Raising a 2-RDM bound without knowing the answer: 6 electrons in 5 orbitals of the anion [CH2-]C(C)=N with its C2–N bond stretched to 1.75 Å

The anion C₃H₆N⁻ (SMILES [CH2-]C(C)=N, with its heavy atoms numbered from the left), with its C2–N bond stretched from 1.33 to 1.75 Å. Bond lengths in Å: N–H10 1.03. We keep 6 electrons in 5 localized RHF/cc-pVDZ orbitals, and freeze the other 26. Filled in the mean field: 1 = σ(N–H10), 2 = σ(C2–N), 3 = p(N). Empty: 4 = σ*(C2–N), 5 = σ*(N–H10).

H = Σ h_pq E_pq + ½ Σ (pq|rs)(E_pq E_rs − δ_qr E_ps), where E_pq = a_p†a_q + b_p†b_q, and a and b annihilate up and down electrons. Our bounds are for this finite model, defined by these rounded integrals, with h_pq = h_qp, (pq|rs) = (qp|rs) = (rs|pq) and all others zero. All energies are in millihartree.
h11 = −3006, h22 = −2608, h33 = −2512, h44 = −2240, h55 = −2046, h12 = −156, h14 = 64, h15 = −433, h24 = 431, h25 = −32, h45 = 23
(11|11) = 741, (11|22) = 404, (11|33) = 513, (11|44) = 465, (11|55) = 667, (22|22) = 613, (22|33) = 448, (22|44) = 584, (22|55) = 394, (33|33) = 583, (33|44) = 508, (33|55) = 500, (44|44) = 628, (44|55) = 463, (55|55) = 657
(12|12) = 18, (13|13) = 42, (14|14) = 26, (15|15) = 168, (23|23) = 28, (24|24) = 167, (25|25) = 13, (34|34) = 24, (35|35) = 24, (45|45) = 24
(11|12) = 9, (11|14) = −6, (11|15) = 45, (11|24) = −123, (11|25) = 25, (11|45) = 2, (22|12) = 27, (22|14) = −30, (22|15) = 86, (22|24) = 20, (22|25) = −2, (22|45) = −10, (33|12) = 14, (33|14) = −7, (33|15) = 126, (33|24) = −121, (33|25) = 1, (33|45) = 12, (44|12) = 20, (44|14) = −20, (44|15) = 126, (44|24) = −46, (44|25) = −3, (44|45) = 3, (55|12) = 4, (55|14) = −1, (55|15) = 37, (55|24) = −126, (55|25) = 19, (55|45) = 10
(12|14) = −20, (12|15) = 14, (12|24) = −8, (12|25) = 10, (12|45) = −16, (13|23) = 13, (13|34) = −8, (13|35) = 25, (14|15) = −6, (14|25) = −13, (14|45) = 22, (15|24) = −55, (15|25) = −7, (15|45) = 6, (23|34) = −18, (23|35) = 6, (24|25) = −8, (24|45) = −9, (25|45) = −15, (34|35) = −5

We want a good lower bound on the energy E of the lowest singlet, and will compare with a trial state only at the end. The variational 2-RDM (two-electron reduced density matrix) lower bound, or bootstrap, is a semidefinite program. Its unknowns are the one- and two-body moments (expectation values), and it minimizes ⟨H⟩ under conditions that the true state meets. The moments that it finds, the minimizer, need not be those of any state. They can be taken real, and averaged over spin rotations and the changes of orbitals' signs that leave H unchanged. We start with the sum rules ⟨N⟩ = 6, ⟨E_pq N⟩ = 6⟨E_pq⟩ and ⟨S²⟩ = 0, and with ⟨O†O⟩ ≥ 0 for every O that removes two electrons (the P condition), adds two (Q) or moves one (G). At each step we try further conditions, going on to larger ones, up to a limit, if none gains much. We shortlist them by their results, and from that list keep the cheapest that gains at least three quarters as much as the best.

For orbital 1, say, α1 = a1†a1, β1 = b1†b1, α1′ = 1 − α1, n1 = E11, m1 = 2 − n1, S1 is its spin, and z1, s1 and d1 project on zero, single and double occupation. Numbers are computed in floating point unless they are called proved. Proved bounds are rounded outwards. Unproved energies and gains can be off by 1 in their last digit, as we round them so that they add up. Working uses the printed numbers, an expectation value given without working uses the unrounded moments, and a 0 may be a small number rounded.

Step 1. P, Q and G give −9076.722. We show a few of the moments, rounded, in units of 10⁻⁴.
moment | meaning | minimizer
n4 | electrons in σ*(C2–N) | 421
m2 | holes in σ(C2–N) | 398
n5 | electrons in σ*(N–H10) | 213
m2n4 | holes in σ(C2–N) times electrons in σ*(C2–N) | 776
m1n5 | holes in σ(N–H10) times electrons in σ*(N–H10) | 392
n4n5 | electrons in σ*(C2–N) times electrons in σ*(N–H10) | 105
S1·S2 | spin correlation of σ(N–H10) and σ(C2–N) | −14
S2·S4 | spin correlation of σ(C2–N) and σ*(C2–N) | −13
S1·S5 | spin correlation of σ(N–H10) and σ*(N–H10) | −11
E42² | a pair from σ(C2–N) to σ*(C2–N) | −2680
E51² | a pair from σ(N–H10) to σ*(N–H10) | −1875
E51E42 | electrons from σ(N–H10) to σ*(N–H10) and from σ(C2–N) to σ*(C2–N) | 860

Erdahl's T1 condition is ⟨O†O + OO†⟩ ≥ 0 for any sum O of products of three annihilators. The three-body terms cancel. T2 is like T1, but for products of a creator followed by two annihilators. The negative eigenvalues of the whole T1 matrix, over spin orbitals, add up to −214 in those units, with most weight on products of the orbitals 145 (17%), 125 (15%), 245 (13%) and 124 (9%). Those of T2 add up to −1434, led by 4†24 (5%), 4†15 (5%), 2†15 (5%) and 5†15 (5%).

To find the numbered tests, we scan thousands of simple inequalities at the minimizer, and pick a few that it breaks, favouring short ones with a large estimated gain.

(1) The spin of σ(C2–N) can couple to σ*(N–H10) only while that holds one electron, and S2·S5 is −¾ in a singlet and ¼ in a triplet. So S2·S5 ≤ ¼ s5.
⟨¼ s5 − S2·S5⟩ = ¼(16) − 11 = −7, which is impossible.

(2) The spin of σ(N–H10) can't pair fully with σ(C2–N) and σ*(N–H10) at once. They have spin j ≤ 1, and its product with a spin ½ is at least −(j + 1)/2. So S1·(S2 + S5) ≥ −s1.
⟨s1 + S1·S2 + S1·S5⟩ = 19 + (−14) + (−11) = −6, which is impossible.

Braces limit O to some orbitals. Three sets in braces give the orbitals for each of O's three factors. Doublet or quartet limits O to that spin. We can ask that a few orbitals have a positive reduced density matrix, with only the electron numbers and spins that the other orbitals can complete. Its higher moments are new unknowns, shared with any other condition on those orbitals.
A condition's cost is its number of Lagrange multipliers: one for an equation or inequality, and r(r + 1)/2 for each spin block with r rows, which makes 1000 for P, Q and G. Its least eigenvalue is that of its matrix at the current minimizer, in the moments' units, with a row for each distinct product of operators. Its gain is the rise in the bound when we add it and solve again. A density matrix has a row for each allowed state. Higher moments are chosen to make the least eigenvalue as large as possible, even where kept conditions share them.
To search for good orbitals for a type of condition, we estimate the gains of many choices, solve with up to three of the most promising, and list the best. Other candidates may just take the orbitals of a numbered test. In all we solve with 14 conditions, and list 8.
condition | cost | least eigenvalue | gain
(2) alone | 1 | – | 0.105
T1 on {1}{5}{2,4} | 13 | −5.2 | 0.058
T2 on {2,4}†{1}{5} | 13 | −5.5 | 0.066
density matrix of {2,5} | 15 | −3.5 | 0.047
(1) for every choice of orbitals | 20 | – | 0.128
(2) for every choice of orbitals | 30 | – | 0.126
T1 on {1,3,5} | 37 | −5.2 | 0.105
quartet T2 on {1,2,5}†{1,5}{4,5} | 45 | −8.4 | 0.405
We keep quartet T2 on {1,2,5}†{1,5}{4,5}, and the bound rises to −9076.317.

Step 2. From here on we mostly pick moments that have changed a lot, or that a test below depends on.
moment | meaning | last minimizer | minimizer
n4 | electrons in σ*(C2–N) | 421 | 417
z1 | σ(N–H10) empty | 93 | 89
z3 | p(N) empty | 16 | 18
m1m2 | holes in σ(N–H10) times holes in σ(C2–N) | 77 | 45
E52² | a pair from σ(C2–N) to σ*(N–H10) | 164 | −44

The negative eigenvalues of T1 add up to −138, led by 145 (13%), 125 (13%), 155 (10%) and 115 (9%). Those of T2 add up to −1057, led by 4†15 (7%), 1†34 (6%), 4†24 (5%) and 3†12 (4%).

(3) This tests the amplitude for moving a pair from σ(N–H10) to p(N) with the T1 operators u = a1b1a5 and v = a3b3a5, writing (u,v) for ⟨u†v + vu†⟩.
(u,u) = ⟨α1β1α5 + α1′β1′α5′⟩ = ⟨½ n5 + z1 − ½ m1n5⟩ = ½(214) + 89 − ½(384) = 4
(v,v) = ⟨α3β3α5 + α3′β3′α5′⟩ = ⟨½ n5 + z3 − ½ m3n5⟩ = ½(214) + 18 − ½(43) = 103.5
(u,v) = ⟨a3†b3†b1a1⟩ = ⟨½ E31²⟩ = ½(63) = 31.5
For O = 4u − v, (O,O) = 16(4) + 103.5 − 8(31.5) = −84.5, which is impossible.

(4) The spin of σ(N–H10) can couple to σ*(C2–N) only while that holds one electron. So S1·S4 ≤ ¼ s4.
⟨¼ s4 − S1·S4⟩ = ¼(17) − 9 = −4.75, which is impossible.

(5) An odd number of electrons in σ*(N–H10) leaves a net spin. With Y = n5 − 1 and T = 2 S3 + S5, Y + 2Tz is odd, so its square is at least 1, and averaging over rotations gives 3Y² + 4T² ≥ 3.
⟨Y²⟩ = ⟨1 − n5 + 2 d5⟩ = 10000 − 214 + 2(97) = 9980
⟨T²⟩ = ⟨3 s3 + ¾ s5 + 4 S3·S5⟩ = 3(1) + ¾(20) + 4(−2) = 10
⟨3Y² + 4T² − 3⟩ = 3(9980) + 4(10) − 30000 = −20, which is impossible.

We solve with 15 conditions, and list 10.
condition | cost | least eigenvalue | gain
(3) alone | 1 | – | 0.098
(4) alone | 1 | – | 0.027
density matrix of {1,4} | 15 | −2.8 | 0.033
(1) for every choice of orbitals | 20 | – | 0.064
(5) for every choice of orbitals | 20 | – | 0.021
T1 on {1,3,5} | 37 | −5.2 | 0.102
quartet T2 on {1,2,4} | 45 | −8.3 | 0.136
density matrix of {1,3,5} | 91 | −0.76 | 0.208
density matrix of {1,4,5} | 91 | −1.5 | 0.311
T1 on {1,2}{4,5}{1,4,5} | 115 | −8.6 | 0.192
We keep the density matrix of {1,4,5}, and the bound rises to −9076.006.

Step 3. The unit is now 10⁻⁵.
moment | meaning | last minimizer | minimizer
m3 | holes in p(N) | 363 | 313
m1m3 | holes in σ(N–H10) times holes in p(N) | 207 | 69
S1·S4 | spin correlation of σ(N–H10) and σ*(C2–N) | 90 | 34
E52² | a pair from σ(C2–N) to σ*(N–H10) | −435 | −1026
E21E54 | electrons from σ(N–H10) to σ(C2–N) and from σ*(C2–N) to σ*(N–H10) | 1946 | 2059

The negative eigenvalues of T1 add up to −730, led by 145 (19%), 245 (18%), 244 (9%) and 155 (8%). Those of T2 add up to −6036, led by 4†24 (5%), 2†24 (5%), 1†24 (5%) and 5†45 (4%).

(6) W = S3·S5 − S2·S3 vanishes unless p(N) has an unpaired electron. If only orbital 5 has one too, W ≥ −¾, and if only 2 has, W ≥ −¼. If both have, W is 0 in the quartet and ±½√3 in the doublets. So, rounding down, W ≥ −⅞ s3.
⟨⅞ s3 + S3·S5 − S2·S3⟩ = ⅞(11) + (−24) − 10 ≈ −24.4, which is impossible.

T2′ extends T2 by letting each of its two squares add its own single annihilators, on any of the same orbitals, to O.
(7) This tests the amplitude for moving two electrons from σ(N–H10) and σ*(C2–N) to σ(C2–N) and σ*(N–H10) with the T2′ operators u = E45a1, v = E21a1, w = a1E12 and x = E54a1.
(u,u) = ⟨n5 + ½ m1n4 − ½ m1n5 − ½ n4n5 − 2 S4·S5⟩ = 372
(v,v) = ⟨½ m2 + z1 − ½ m1m2⟩ = 2592
(w,w) = ⟨m1 − z1 − 2 S1·S2⟩ = 1418
(x,x) = ⟨n4 − ½ m1n4 + ½ m1n5 − ½ n4n5 − 2 S4·S5⟩ = 5622
(u,v) = ⟨½ E21E54⟩ = 1030
(u,w) = ⟨E12E54⟩ = 42
(u,x) = ⟨E54²⟩ = 477
(v,w) = ⟨½ E21²⟩ = 205
(v,x) = ⟨½ E12E54⟩ = 21
(w,x) = ⟨E21E54⟩ = 2059
For O = 10u − 4v + 3w − 2x, (O,O) = 100(372) + 16(2592) + 9(1418) + 4(5622) − 80(1030) + 60(42) − 40(477) − 24(205) + 16(21) − 12(2059) = −14330, which is impossible.

We solve with 14 conditions, and list 10.
condition | cost | least eigenvalue | gain
(6) alone | 1 | – | 0.041
(7) alone | 1 | – | 0.051
(7) with any coefficients | 10 | −112 | 0.053
quartet T2 on {1,2,5}†{1,4}{2,4} | 45 | −28 | 0.079
quartet T2 on {1,2,4} | 45 | −34 | 0.080
(6) for every choice of orbitals | 60 | – | 0.044
density matrix of {1,2,4} | 91 | −3.7 | 0.186
density matrix of {1,3,5} | 91 | −2.3 | 0.104
density matrices of {1,2,4} and {3,4,5} | 182 | −4.6 | 0.322
T1 on {1,2,4,5} | 220 | −85 | 0.259
We keep the density matrices of {1,2,4} and {3,4,5}, and the bound rises to −9075.684.

Step 4.
moment | meaning | last minimizer | minimizer
m3 | holes in p(N) | 313 | 276
m2m3 | holes in σ(C2–N) times holes in p(N) | 107 | 17
S3·S5 | spin correlation of p(N) and σ*(N–H10) | −24 | −2
E54 | an electron from σ*(C2–N) to σ*(N–H10) | −173 | −267
E21m3 | an electron from σ(N–H10) to σ(C2–N), times holes in p(N) | −8 | 10

The negative eigenvalues of T1 add up to −481, led by 145 (21%), 245 (19%), 155 (11%) and 244 (9%). Those of T2 add up to −3833, led by 2†15 (6%), 2†24 (5%), 4†15 (5%) and 4†24 (5%).

(8) This tests the spins and occupations of σ(N–H10) and p(N) with the T2′ operators u = a3E31, v = m3a1, w = a3E32 and x = m3a2.
(u,u) = ⟨m3 − z3 − 2 S1·S3⟩ = 276 − 136 − 2(8) = 124
(v,v) = ⟨m3 + 2 z3⟩ = 276 + 2(136) = 548
(w,w) = ⟨m3 − z3 − 2 S2·S3⟩ = 276 − 136 − 2(−8) = 156
(x,x) = ⟨m3 + 2 z3⟩ = 276 + 2(136) = 548
(u,v) = ⟨½ m3 + z3⟩ = ½(276) + 136 = 274
(u,w) = ⟨−½ E21m3 + E23E31⟩ = −½(10) + (−6) = −11
(u,x) = 0
(v,w) = 0
(v,x) = 0
(w,x) = ⟨½ m3 + z3⟩ = ½(276) + 136 = 274
For O = 6u − 3v + 2w − x, (O,O) = 36(124) + 9(548) + 4(156) + 548 − 36(274) + 24(−11) − 12(0) − 12(0) + 6(0) − 4(274) = −656, which is impossible.

We solve with 13 conditions, and list 7.
condition | cost | least eigenvalue | gain
(8) with any coefficients | 10 | −14 | 0.013
T1 on {4,5}{4,5}{1,2,5} | 58 | −66 | 0.150
(8) for every choice of orbitals | 60 | – | 0.016
quartet T2 on {1,4}†{1,4,5}{2,4,5} | 78 | −38 | 0.165
density matrix of {1,3,5} | 91 | −1.8 | 0.097
T1 on {1,2,4,5} | 220 | −77 | 0.218
quartet T2 on {1,2,4,5} | 300 | −88 | 0.432
We keep quartet T2 on {1,2,4,5}, and the bound rises to −9075.252.

Step 5. The unit is now 10⁻⁴.
moment | meaning | last minimizer | minimizer
n4 | electrons in σ*(C2–N) | 414 | 402
m1n4 | holes in σ(N–H10) times electrons in σ*(C2–N) | 56 | 39
n4n5 | electrons in σ*(C2–N) times electrons in σ*(N–H10) | 53 | 35
E31² | a pair from σ(N–H10) to p(N) | 46 | 39
E12E54 | electrons from σ(C2–N) to σ(N–H10) and from σ*(C2–N) to σ*(N–H10) | 3 | 10

The negative eigenvalues of T1 add up to −5, led by 344 (23%), 155 (23%), 244 (22%) and 355 (11%). Those of T2 add up to −29, led by 4†24 (10%), 3†24 (8%), 3†15 (7%) and 2†24 (6%).

We solve with 15 conditions, and list 8.
condition | cost | least eigenvalue | gain
T1 on {1,2,3,4} | 220 | −0.31 | 0.001
density matrices of {1,2,3}, {1,2,5}, {1,3,4} and {1,3,5} | 364 | −0.06 | 0.019
density matrix of {1,2,4,5} | 475 | −0.15 | 0.097
quartet T2 on {1,3,4,5}†{1,3,4,5}{2,3,4,5} | 820 | −0.43 | 0.009
all of T1 | 875 | −0.92 | 0.023
quartet T2 | 1275 | −0.79 | 0.017
T2′ on {1,2,4}†{1,4,5}{1,2,4,5} | 1602 | −1.5 | 0.044
T2′ on {1,2,4,5} | 2928 | −2.0 | 0.076
We keep the density matrix of {1,2,4,5}, and the bound rises to −9075.155.

We stop here, as the conditions' gains have become small next to their total so far.

How much is still missing? The bound has risen by 1.567, while the sum of T2's negative eigenvalues, in units of 10⁻⁴, has gone from −1434 to −1. But that sum can't see what T2 itself misses, so a small one doesn't mean a small gap. To know, we need an upper bound.
A configuration lists the number of electrons in each orbital. The upper bound comes from a trial state, here the lowest singlet eigenvector, at −9075.148. Its main configurations, with their weights rounded down, are 22200 96.9%, 20220 1.7%, 02202 0.81%, 11211 0.21%, 22020 0.07%, 21210 0.03%. So the gap was 1.574 and is now 0.007, with over 99% of it closed.

These five additions cost 1093. Leaving out each addition in turn would lose 0.000, 0.000, 0.001, 0.000 and 0.097. So quartet T2 on {1,2,4,5}, for one, could now be dropped. For comparison, P, Q and G would leave 0.335 with all of T1 at a cost of 875, or 0.007 with all of T2′ at a cost of 10455.

For the conditions that we kept, the Lagrange multipliers write H as a constant plus terms with nonnegative expectation values (a sum-of-squares certificate, too long to print). Rounding them and the trial state, checking in exact arithmetic and rounding the result outwards proves −9075.156 ≤ E ≤ −9075.148.
Evaluating the certificate in the trial state shows where the remaining gap is, rounded so as to add up: 0.004 in P, 0.001 in Q, 0.001 in the density matrices of {1,2,4} and {3,4,5} and 0.001 in the density matrix of {1,2,4,5}. The other conditions have under 0.001 each.